Temple's inequality for a cosh-type well in two-dimensional hyperbolic space

(a) A particle in two-dimensional hyperbolic space of curvature −1 has H = −∇² + V with V = (1/2) cosh²r (ħ²/2m = 1), where r is the distance from a fixed point. E₀ is its lowest energy. Enclose E₀ from the mean and variance of H in simple states, with a proved bound on the next level.
(b) As in (a), with V = 2 cosh²r.
(c) As in (a), with V = 4 cosh²r.

Bounds are rounded outwards (lower ones down, upper ones up), and energy variances are rounded up. Gaps and percentages come from the rounded numbers as printed.

(a) The ground state has no node, so work among radial states. Here ∇²ψ = ψ″ + ψ′ coth r, with weight sinh r. Put y = sech²r ∈ (0, 1], so that y′ = −2y tanh r, tanh²r = 1 − y and V = 1/(2y).

Let E₁ be the next level in this sector. The Pöschl–Teller potential V₀ = −12y has levels eₙ = 1/4 − (5/2 − 2n)² for n < 5/4, and a continuum from 1/4. Since
  y(V − V₀ − 24/5) = 1/2 − 24y/5 + 12y² = 12(y − 1/5)² + 1/50 ≥ 0
min–max gives E₁ ≥ 24/5.

If E₁ ≥ ρ, then (H − E₀)(H − ρ) ≥ 0, so a state of mean energy η < ρ and variance σ² gives Temple's bounds η − σ²/(ρ − η) ≤ E₀ ≤ η. Take ρ = 24/5.

For ψ = φ = sech³r, (H + 6)ψ = (1/(2y) + 12y)φ. Averaging over the normalized φ², ⟨yⁿ⁺¹⟩/⟨yⁿ⟩ = (2n + 5)/(2n + 7), so ⟨1/y²⟩ = 5, ⟨1/y⟩ = 5/3, ⟨y⟩ = 5/7 and ⟨y²⟩ = 5/9. Then
  (ψ, (H + 6)ψ) = ⟨1/(2y) + 12y⟩ = 5/6 + 60/7 = 395/42
  ‖(H + 6)ψ‖² = ⟨1/(4y²) + 12 + 144y²⟩ = 5/4 + 12 + 80 = 373/4
so η = −6 + 395/42 = 143/42 and σ² = 373/4 − (395/42)² = 2117/441. Thus E₀ ≥ 143/42 − (2117/441)/(24/5 − 143/42) = −21/586 > −0.04.

For ψ = (1 − y/2)φ with φ = sech³r, (H − 3)ψ = (1/(2y) − 37/4 + 47y/2 − 15y²)φ. With ⟨y³⟩ = 5/11 and ⟨y⁴⟩ = 5/13 as well,
  ‖ψ‖² = ⟨1 − y + y²/4⟩ = 1 − 5/7 + 5/36 = 107/252
  (ψ, (H − 3)ψ) = ⟨1/(2y) − 19/2 + 225y/8 − 107y²/4 + 15y³/2⟩ = 5/6 − 19/2 + 1125/56 − 535/36 + 75/22 = −163/5544
  ‖(H − 3)ψ‖² = ⟨1/(4y²) − 37/(4y) + 1745/16 − 1799y/4 + 3319y²/4 − 705y³ + 225y⁴⟩ = 5/4 − 185/12 + 1745/16 − 1285/4 + 16595/36 − 3525/11 + 1125/13 = 14455/20592
so η = 3 + (−163/5544)/(107/252) = 6899/2354 and σ² = (14455/20592)/(107/252) − (163/2354)² < 1.65. Thus E₀ ≥ 6899/2354 − 1.65/(24/5 − 6899/2354) > 2.04.

So 2.04 ≤ E₀ ≤ 2.94, a gap of 40% of the zero-point energy (2.25). Numerically (uncertified) E₀ ≈ 2.745. On the same scale the lower bounds −0.04 and 2.04 miss it by 124% and 31%, and the upper bounds 3.41 and 2.94 by 30% and 8.7%. With the numerical E₁ ≈ 8.041 for ρ, the last state would give about 2.608 (uncertified).

(b) Put y = sech²r ∈ (0, 1], so that y′ = −2y tanh r, tanh²r = 1 − y and V = 2/y.

The Pöschl–Teller potential V₀ = −20y has levels eₙ = 1/4 − (7/2 − 2n)² for n < 7/4, and a continuum from 1/4. Since
  y(V − V₀ − 25/2) = 2 − 25y/2 + 20y² = 20(y − 5/16)² + 3/64 ≥ 0
min–max gives E₁ ≥ −2 + 25/2 = 21/2.

Take ρ = 21/2.

For ψ = φ = (sech r)^(7/2), (H + 35/4)ψ = (2/y + 63y/4)φ. Averaging over the normalized φ², ⟨yⁿ⁺¹⟩/⟨yⁿ⟩ = (n + 3)/(n + 4), so ⟨1/y²⟩ = 3, ⟨1/y⟩ = 3/2, ⟨y⟩ = 3/4 and ⟨y²⟩ = 3/5. Then
  (ψ, (H + 35/4)ψ) = ⟨2/y + 63y/4⟩ = 3 + 189/16 = 237/16
  ‖(H + 35/4)ψ‖² = ⟨4/y² + 63 + 3969y²/16⟩ = 12 + 63 + 11907/80 = 17907/80
so η = −35/4 + 237/16 = 97/16 and σ² = 17907/80 − (237/16)² = 5667/1280. Thus E₀ ≥ 97/16 − (5667/1280)/(21/2 − 97/16) = 1798/355 > 5.06.

For ψ = (1 − y/3)φ with φ = (sech r)^(7/2), (H − 6)ψ = (2/y − 185/12 + 26y − 143y²/12)φ. With ⟨y³⟩ = 1/2 and ⟨y⁴⟩ = 3/7 as well,
  ‖ψ‖² = ⟨1 − 2y/3 + y²/9⟩ = 1 − 1/2 + 1/15 = 17/30
  (ψ, (H − 6)ψ) = ⟨2/y − 193/12 + 1121y/36 − 247y²/12 + 143y³/36⟩ = 3 − 193/12 + 1121/48 − 247/20 + 143/72 = −67/720
  ‖(H − 6)ψ‖² = ⟨4/y² − 185/(3y) + 49201/144 − 2548y/3 + 75127y²/72 − 1859y³/3 + 20449y⁴/144⟩ = 12 − 185/2 + 49201/144 − 637 + 75127/120 − 1859/6 + 20449/336 = 793/630
so η = 6 + (−67/720)/(17/30) = 2381/408 and σ² = (793/630)/(17/30) − (67/408)² < 2.2. Thus E₀ ≥ 2381/408 − 2.2/(21/2 − 2381/408) > 5.36.

So 5.36 ≤ E₀ ≤ 5.84, a gap of 13% of the zero-point energy (3.72). Numerically (uncertified) E₀ ≈ 5.717. On the same scale the lower bounds 5.06 and 5.36 miss it by 18% and 9.6%, and the upper bounds 6.07 and 5.84 by 9.5% and 3.3%. With the numerical E₁ ≈ 14.26 for ρ, the last state would give about 5.575 (uncertified).

(c) Put y = sech²r ∈ (0, 1], so that y′ = −2y tanh r, tanh²r = 1 − y and V = 4/y.

The Pöschl–Teller potential V₀ = −30y has levels eₙ = 1/4 − (9/2 − 2n)² for n < 9/4, and a continuum from 1/4. Since
  y(V − V₀ − 175/8) = 4 − 175y/8 + 30y² = 30(y − 35/96)² + 19/1536 ≥ 0
min–max gives E₁ ≥ −6 + 175/8 = 127/8.

Take ρ = 127/8.

For ψ = φ = sech⁴r, (H + 12)ψ = (4/y + 20y)φ. Averaging over the normalized φ², ⟨yⁿ⁺¹⟩/⟨yⁿ⟩ = (2n + 7)/(2n + 9), so ⟨1/y²⟩ = 7/3, ⟨1/y⟩ = 7/5, ⟨y⟩ = 7/9 and ⟨y²⟩ = 7/11. Then
  (ψ, (H + 12)ψ) = ⟨4/y + 20y⟩ = 28/5 + 140/9 = 952/45
  ‖(H + 12)ψ‖² = ⟨16/y² + 160 + 400y²⟩ = 112/3 + 160 + 2800/11 = 14912/33
so η = −12 + 952/45 = 412/45 and σ² = 14912/33 − (952/45)² < 4.33. Thus E₀ ≥ 412/45 − 4.33/(127/8 − 412/45) > 8.511.

For ψ = (1 − y/2)φ with φ = (sech r)^(9/2), (H − 9)ψ = (4/y − 107/4 + 377y/8 − 195y²/8)φ. Averaging over the normalized φ², ⟨yⁿ⁺¹⟩/⟨yⁿ⟩ = (n + 4)/(n + 5), so ⟨1/y²⟩ = 2, ⟨1/y⟩ = 4/3, ⟨y⟩ = 4/5, ⟨y²⟩ = 2/3, ⟨y³⟩ = 4/7 and ⟨y⁴⟩ = 1/2. Then
  ‖ψ‖² = ⟨1 − y + y²/4⟩ = 1 − 4/5 + 1/6 = 11/30
  (ψ, (H − 9)ψ) = ⟨4/y − 115/4 + 121y/2 − 767y²/16 + 195y³/16⟩ = 16/3 − 115/4 + 242/5 − 767/24 + 195/28 = −3/280
  ‖(H − 9)ψ‖² = ⟨16/y² − 214/y + 17481/16 − 43459y/16 + 225589y²/64 − 73515y³/32 + 38025y⁴/64⟩ = 32 − 856/3 + 17481/16 − 43459/20 + 225589/96 − 73515/56 + 38025/128 = 6277/13440
so η = 9 + (−3/280)/(11/30) = 2763/308 and σ² = (6277/13440)/(11/30) − (9/308)² < 1.28. Thus E₀ ≥ 2763/308 − 1.28/(127/8 − 2763/308) > 8.785.

So 8.785 ≤ E₀ ≤ 8.971, a gap of 3.8% of the zero-point energy (4.91). Numerically (uncertified) E₀ ≈ 8.9129. On the same scale the lower bounds 8.511 and 8.785 miss it by 8.2% and 2.6%, and the upper bounds 9.156 and 8.971 by 5.0% and 1.2%. With the numerical E₁ ≈ 19.99 for ρ, the last state would give about 8.8546 (uncertified).